A two-dimensional donor with Rashba and Dresselhaus couplings, in an in-plane Zeeman field

In effective atomic units, H = ½p² + 1.5σ_xp_y − ½σ_yp_x − 0.1σ_x − 1/r, with Pauli matrices σ. The Rashba and Dresselhaus constants are 1 and 0.5, with x along [110]. Enclose E, the second level with even parity under x → −x combined with σ_x, in the 2D continuum.

Bounds are rounded outwards (lower ones down, upper ones up). Gaps and percentages come from the printed numbers.

Without the attraction, H₀ has the lowest band ½p² − √((1.5p_y − 0.1)² + (½p_x)²). At its minimum the spin lies along the field, and the energy is E₀ = −1.5²/2 − 0.1 = −1.225. Below, a label (m, spin) stands for its normalized projection on the mirror sector, so that m = 0 with ↑ has the spinor (|↑⟩ + |↓⟩)/√2.

Giving 0.15p² to the attraction puts its second level in this sector, n = 3/2, at −(2/9)/0.3. Then the band of H₀ − 0.15p² starts at −1.5²/1.4 − 0.1 = −239/140. Together, E ≥ −2.4479.

To prove E ≥ ε, show that H − ε has at most one negative eigenvalue. For a share t of the kinetic energy, write H − ε = [t(p² + λ²)/2 − 1/r] + W. The bracket is diagonal in the Sturmians, which are Coulomb functions with the common exponent λ and ⟨1/r⟩ = 1. Its entries are tλn − 1, with n = radial nodes + |m| + ½, so only the first few are negative. If W ≥ 0, then W ≥ WP(PWP)⁻¹PW for any projector P (Aronszajn), and with P on a few Sturmians that leaves a finite matrix.

Now P takes all Sturmians with n ≤ N. The upper bound is Rayleigh–Ritz's in the same shells, with its own λ, and both are checked in interval arithmetic.
N | functions | λ | t | lower | upper | gap/binding | seconds, given λ
3/2 | 4 | 2 | 0.23 | −2.03 | −0.3 | 7.2 | 0.01
5/2 | 9 | 2 | 0.18 | −1.84 | −0.93 | 3.8 | 0.01
9/2 | 25 | 2 | 0.12 | −1.62 | −1.29 | 1.4 | 0.01
13/2 | 49 | 1.5 | 0.124 | −1.524 | −1.405 | 0.49 | 0.02
19/2 | 100 | 1.5 | 0.105 | −1.477 | −1.455 | 0.091 | 0.03
27/2 | 196 | 1.5 | 0.1 | −1.46722 | −1.46554 | 0.0070 | 0.05
39/2 | 400 | 1.5 | 0.1 | −1.466358 | −1.466336 | 9.1e-5 | 0.2
49/2 | 625 | 1.5 | 0.1 | −1.46634788 | −1.46634743 | 1.9e-6 | 0.4
The binding energy obeys 0.24134743 ≤ E₀ − E ≤ 0.24134788, and relative gaps use its lower end. The earlier lower bound falls short of the best upper one by 407% (shared kinetic energy).

Keeping only the lowest angular momenta, at N = 27/2 and the same λ, with t searched afresh:
max abs(m) | its weight in ψ at N = 49/2 (uncertified) | lower | upper
0 | 0.0943 | −2.7 | −0.3
1 | 0.1493 | −2.05 | −1.07
2 | 0.1892 | −1.79 | −1.30
3 | 0.1840 | −1.68 | −1.389
4 | 0.1495 | −1.58 | −1.424

The best Ritz function's moments (uncertified) are ⟨1/r⟩ ≈ 0.498, ⟨r⟩ ≈ 3.09, ⟨σ_xp_y⟩ ≈ −1.47, ⟨σ_yp_x⟩ ≈ 0.0881 and ⟨σ_x⟩ ≈ 0.946.

Other levels, bounded the same way:
sector | level | lower | upper | level − E ≥ | ≤
odd mirror parity | 1 | −3.09511 | −3.09510 | −1.62877 | −1.62875
even mirror parity | 1 | −3.28938 | −3.28937 | −1.82304 | −1.82302

Varying a factor on the coupling:
factor | E₀ | binding at least | at most
0.3 | −0.20125 | 0.22999 | 0.23000
0.7 | −0.65125 | 0.24151 | 0.24152
1 | −1.225 | 0.24134 | 0.24135
1.4 | −2.305 | 0.2387 | 0.2401
So the binding energy isn't monotonic in it.